Ising model on the simple cubic lattice, with J₁, J₃, J₄, J₅ and h

The infinite simple cubic lattice consists of the integer points (x, y, z), with metric R² = x² + y² + z². Each site has a spin σ = ±1, and H = Σ J σᵢσⱼ − Σ h σᵢ, counting each pair once, with couplings labelled by symmetry class.

class | R² | example | pairs per site
1 | 1 | (0,0,0) to (1,0,0) | 3
3 | 3 | (0,0,0) to (1,1,1) | 4
4 | 4 | (0,0,0) to (2,0,0) | 3
5 | 5 | (0,0,0) to (2,1,0) | 12

Bound the ground-state energy per site, E₀, for (J₁, J₃, J₄, J₅, h) = (3, −2, −1, 1, 1), (12, −2, 5, 6, 169), (12, 2, −1, −1, 61) and (−4, 1, 2, 2, 1).

With spatial averages M = ⟨σ⟩ and C = ⟨σᵢσⱼ⟩, the energy per site is E = 3J₁C₁ + 4J₃C₃ + 3J₄C₄ + 12J₅C₅ − hM. An inequality that holds in every state of a small cluster can be averaged over all the cluster's symmetry images. That makes it a linear constraint on these moments in any configuration, periodic or not. Below, a, b, c, … are the values on a cluster's sites, in order, and brackets give the classes of their pairs. Each step adds a constraint that the last optimum violates, and minimizes E again. The steps were picked from a wider search, with the final certificate known.

For (3, −2, −1, 1, 1), E = −M + 9C₁ − 8C₃ − 3C₄ + 12C₅. Term by term, E ≥ −33 at the moments (M, C₁, C₃, C₄, C₅) = (1, −1, 1, 1, −1).
On the pair a (0,0,0), b (2,1,0) [in class 5], L₁ = ⟨(1−a)(1−b)⟩ = 1 − 2M + C₅ ≥ 0. It was −2 at the last optimum; now linear programming gives E ≥ −32 at (0, −1, 1, 1, −1).
On the tetrahedron a (1,1,0), b (0,0,1), c (2,0,0), d (0,−1,0) [ab in class 3; bc, cd, da in 5], one of a = b, b ≠ c, c ≠ d, d ≠ a must fail. Their failure rates obey (1 − C₃)/2 + 3(1 + C₅)/2 ≥ 1, or L₂ = 2 − C₃ + 3C₅ ≥ 0. It was −2; now E ≥ −73/3 at (1/3, −1, 1, 1, −1/3).
On the tetrahedron a (1,1,0), b (0,0,1), c (0,0,0), d (1,0,0) [bc, cd, da in 1; ab in 3], one of a = b, b ≠ c, c ≠ d, d ≠ a must fail. Their failure rates obey (1 − C₃)/2 + 3(1 + C₁)/2 ≥ 1, or L₃ = 2 + 3C₁ − C₃ ≥ 0. It was −2; now E ≥ −55/3 at (1/3, −1/3, 1, 1, −1/3).
On a (0,0,0), b (1,0,0), c (0,1,0), d (0,0,1), e (1,1,1) [ab, ac, ad in 1; bc, bd, be, cd, ce, de in a further class 2, with R² = 2; ae in 3], ⟨(2a+b+c+d−e−1)²⟩ = 9 − 8M + 12C₁ − 4C₃ ≥ 1, as the sum is odd, so L₄ = 2 − 2M + 3C₁ − C₃ ≥ 0. It was −2/3; now E ≥ −18 at (0, −1/3, 1, 1, −1/3).
The certificate is E + 18 = 4L₂ + (5/2)L₃ + (1/2)L₄ + (1 − C₃) + 3(1 − C₄), in which no term is negative. From above, a search of periodic cells suggests σ = −1 only where y + z ≡ 0 mod 2 (2-site cell). Per cell 4 of 6, 0 of 8, 0 of 6 and 16 of 24 pairs are antiparallel, which matches the optimum, so E₀ = −18.
Relative to the ordering energy (a uniformly random configuration’s energy minus this one’s), 18, the gap went 83%, 78%, 35%, 1.9%, 0, and dropping one constraint reopens it to 44% (L₂), 28% (L₃) or 1.9% (L₄). For general couplings the multipliers are 4J₅ on L₂, (2J₁ − h)/2 on L₃, h/2 on L₄, −J₁ − 4J₃ − 4J₅ on (1 − C₃) and −3J₄ on (1 − C₄). Varying h alone, the proof holds for 0 ≤ h ≤ 6.

For (12, −2, 5, 6, 169), E = −169M + 36C₁ − 8C₃ + 15C₄ + 72C₅. With L₁ to L₄, E ≥ −116 at (1, −1/3, −1, −1, 1).
On (0,0,0), (1,0,0) [in class 1], L₅ = ⟨(1−a)(1−b)⟩ = 1 − 2M + C₁ ≥ 0. It was −4/3; now E ≥ −115 at (0, −1, −1, −1, −1).
On (0,0,0), (1,0,0), (2,0,0) [ab, bc in 1; ac in 4], (a+b+c)² ≥ 1 gives L₆ = 1 + 2C₁ + C₄ ≥ 0. It was −2; now E ≥ −215/2 at (1/2, 0, 1, −1, 0).
On (0,0,0), (2,0,0) [in class 4], L₇ = ⟨(1−a)(1−b)⟩ = 1 − 2M + C₄ ≥ 0. It was −1; now E ≥ −1106/11 at (3/11, −3/11, 7/11, −5/11, −5/11).
On (0,0,0), (2,0,0), (1,1,1) [ac, bc in 3; ab in 4], (a+b−c)² ≥ 1 gives L₈ = 1 − 2C₃ + C₄ ≥ 0. It was −8/11; now E ≥ −100 at (1/3, −1/3, 1/3, −1/3, −1/3).
On a (0,0,−1), b (1,−1,0), c (0,0,0), d (2,0,0), e (0,1,0), f (2,1,0), g (0,0,1), add these lines, whose means follow the arrows:
  −(a + g) − 2b − 4(c + d + e + f) → −20M
  2(ce + df) + ac + cg → 6C₁
  −(ab + bg) → −2C₃
  2(cd + ef) → 4C₄
  2(be + bf + cf + de) + ad + dg → 10C₅
Over 2⁷ states the least sum is −10, so L₉ = 5 − 10M + 3C₁ − C₃ + 2C₄ + 5C₅ ≥ 0. It was −2; now E ≥ −85 at (4/9, −1/9, 7/9, 5/9, −1/9).
The certificate is E + 85 = (69/2)L₁ + (1/2)L₄ + 12L₅ + (15/2)L₉. Take σ = −1 only where x + y + z ≡ 0 mod 2 (2-site cell, rock-salt order). Per cell 6 of 6, 8 of 8, 0 of 6 and 24 of 24 pairs are antiparallel, and the moments are (0, −1, −1, 1, −1), so E₀ = −85.
Relative to the ordering energy, 85, the gap went 36%, 35%, 26%, 18%, 18%, 0, and dropping one constraint reopens it to 46% (L₁), 0.39% (L₄), 13% (L₅) or 18% (L₉). The simpler choice of σ = +1 everywhere has moments (1, 1, 1, 1, 1), so the certificate's nonzero terms are L₄ = 2 and L₉ = 4, and it lies (1/2)·2 + (15/2)·4 = 31 above the lower bound.

For (12, 2, −1, −1, 61), E = −61M + 36C₁ + 8C₃ − 3C₄ − 12C₅. With L₁ to L₉, E ≥ −59 at (0, −1, −1, 1, 1).
On (0,0,0), (2,0,0), (0,1,0) [ac in 1; ab in 4; bc in 5], (a−b+c)² ≥ 1 gives L₁₀ = 1 + C₁ − C₄ − C₅ ≥ 0. It was −2; now E ≥ −154/3 at (1/3, −1/3, −1, −1/3, 1).
On (0,0,0), (2,0,0), (1,2,0) [ab in 4; ac, bc in 5], (a+b−c)² ≥ 1 gives L₁₁ = 1 + C₄ − 2C₅ ≥ 0. It was −4/3; now E ≥ −48 at (1, 1, −1, 1, 1).
On (0,0,0), (1,1,1) [in class 3], L₁₂ = ⟨(1−a)(1−b)⟩ = 1 − 2M + C₃ ≥ 0. It was −2; now E ≥ −173/4 at (1/4, −1/2, −1/2, 0, 1/2).
On a (−1,−1,0), b (0,−1,0), c (−1,0,0), d (0,0,0), e (1,0,0), f (0,1,0), g (1,1,0), k (0,0,2), add:
  2k − (a + g) − 2(b + c + e + f) − 4d → −12M
  2(bd + cd + de + df) + ab + ac + eg + fg → 12C₁
  −2dk → −2C₄
  −(ae + af + bg + bk + cg + ck + ek + fk) → −8C₅
  bc + ef − (ad + dg) → 0, in class 2
Over 2⁸ states the least sum is −10, so L₁₃ = 5 − 6M + 6C₁ − C₄ − 4C₅ ≥ 0. It was −3/2; now E ≥ −278/7 at (1/7, −5/7, −5/7, 3/7, −1/7).
On a (0,0,−1), b (1,0,−1), c (0,−1,0), d (1,−1,0), e (−1,0,0), f (0,0,0), g (1,0,0), k (2,0,0), l (0,1,0), m (1,1,0), o (0,0,1), p (1,0,1), add:
  −3(a + b + c + d + l + m + o + p) − 10(f + g) → −44M
  3(af + bg + cf + dg + fl + fo + gm + gp) + 2(ef + fg + gk) + ab + cd + lm + op → 34C₁
  ad + am + bc + bl + cp + do + lp + mo → 8C₃
  −2(eg + fk) → −4C₄
  −(ak + be + ck + de + em + ep + kl + ko) − 2(ap + bo + cm + dl) → −16C₅
Over 2¹² states the least sum is −30, so L₁₄ = 15 − 22M + 17C₁ + 4C₃ − 2C₄ − 8C₅ ≥ 0. It was −20/7; now E ≥ −73/2 at (1/2, 0, 0, 2/3, 1/3).
The certificate is E + 73/2 = (99/8)L₅ + (7/2)L₁₂ + (3/4)L₁₃ + (9/8)L₁₄. Take σ = −1 only where 2x + 2y + z ≡ 0 mod 4 (4-site cell). Per cell 6 of 12, 8 of 16, 2 of 12 and 16 of 48 pairs are antiparallel, which matches the optimum, so E₀ = −73/2.
Relative to the ordering energy, 73/2, the gap went 62%, 41%, 32%, 18%, 8.8%, 0, and dropping one constraint reopens it to 8.0% (L₅), 9.6% (L₁₂), 1.4% (L₁₃) or 8.8% (L₁₄). The simpler choice of σ = −1 only where x + y − z ≡ 0 mod 3 (3-site cell) has moments (1/3, −1/3, 0, −1/3, 1/3), so the certificate's nonzero term is L₁₂ = 1/3, and it lies (7/2)·(1/3) = 7/6 above the lower bound.

For (−4, 1, 2, 2, 1), E = −M − 12C₁ + 4C₃ + 6C₄ + 24C₅. With L₁ to L₁₄, E ≥ −46 at (0, 1, −1, −1, −1).
On the sites of L₆, (a−b+c)² ≥ 1 gives L₁₅ = 1 − 2C₁ + C₄ ≥ 0. It was −2; now E ≥ −34 at (0, 1, −1, 1, −1).
On the sites of L₁₀, (b+c−a)² ≥ 1 gives L₁₆ = 1 − C₁ − C₄ + C₅ ≥ 0. It was −2, but (0, 1/3, −1, −1/3, −1) still reaches −34.
On the sites of L₁₁, (a+b+c)² ≥ 1 gives L₁₇ = 1 + C₄ + 2C₅ ≥ 0. It was −4/3; now E ≥ −22 at (0, 1/2, −1, 0, −1/2).
On the sites of L₈, (a+b+c)² ≥ 1 gives L₁₈ = 1 + 2C₃ + C₄ ≥ 0. It was −1; now E ≥ −81/4 at (1/4, 1/2, −1/2, 0, −1/2).
On a (0,0,−1), b (0,−1,0), c (1,−1,0), d (0,0,0), e (1,0,0), f (2,0,0), g (0,1,0), k (1,1,0), l (0,0,1) [ad, bc, bd, ce, de, dg, dl, ef, ek, gk in 1; ab, ae, ag, be, bl, cd, cf, dk, eg, el, fk, gl in 2; ac, ak, cl, kl in 3; al, bg, ck, df in 4; af, bf, bk, cg, fg, fl in 5], ⟨(a+b+c−d−e+f+g+k+l)²⟩ = 9 − 8C₁ + 8C₃ + 4C₄ + 12C₅ ≥ 1, so L₁₉ = 2 − 2C₁ + 2C₃ + C₄ + 3C₅ ≥ 0. It was −3/2; now E ≥ −69/4 at (1/4, 1/2, 1/4, 0, −1/2).
On a (0,−1,0), b (1,−1,0), c (0,0,0), d (1,0,0), e (2,0,0), f (0,1,0), g (1,1,0), k (0,0,2), l (1,0,2), add:
  ab + fg − (ac + bd + cf + de + dg + kl) → −4C₁
  2af + bg − (ck + dl) → C₄
  ae + ag + ak + bf + bl + cl + ef + el + fk + gl → 10C₅
  be + eg − (ad + df) → 0, in class 2
Over 2⁹ states the least sum is −5, so L₂₀ = 5 − 4C₁ + C₄ + 10C₅ ≥ 0. It was −2; now E ≥ −43/3 at (1/3, 1/3, 0, −1/3, −1/3).
On a (0,0,−2), b (0,0,−1), c (0,−2,0), d (0,−1,0), e (−2,0,0), f (−1,0,0), g (1,0,0), k (2,0,0), l (0,1,0), m (0,2,0), o (0,0,1), p (0,0,2), add:
  −(a + b + c + d + e + f + g + k + l + m + o + p) → −12M
  −(ab + cd + ef + gk + lm + op) → −6C₁
  2(bo + dl + fg) → 6C₄
  ad + af + ag + al + bc + be + bk + bm + cf + cg + co + de + dk + dp + el + eo + fm + fp + gm + gp + kl + ko + lp + mo → 24C₅
Over 2¹² states the least sum is −12, so L₂₁ = 2 − 2M − C₁ + C₄ + 4C₅ ≥ 0. It was −2/3; now E ≥ −14 at (0, 1/3, 0, −1/3, −1/3).
The certificate is E + 14 = L₁₅ + (9/8)L₁₇ + 2L₁₉ + (11/8)L₂₀ + (1/2)L₂₁. Take σ = −1 only where y − z ≡ 0, 1 mod 4 (4-site cell). Per cell 4 of 12, 8 of 16, 8 of 12 and 32 of 48 pairs are antiparallel, which matches the optimum, so E₀ = −14.
Relative to the ordering energy, 14, the gap went 229%, 143%, 143%, 57%, 45%, 23%, 2.4%, 0, and dropping one constraint reopens it to 6.3% (L₁₅), 4.9% (L₁₇), 9.7% (L₁₉), 20% (L₂₀) or 2.4% (L₂₁). For general couplings the multipliers are J₄ − J₁ − J₃ − 2J₅ on L₁₅, (10J₁ − 4J₃ + 20J₄ + 8J₅ − 3h)/8 on L₁₇, 2J₃ on L₁₉, (8J₅ − 2J₁ − 4J₃ − 4J₄ − h)/8 on L₂₀ and h/2 on L₂₁. Varying h alone, the proof holds for 0 ≤ h ≤ 4.

The searches whose results were kept took 2 s.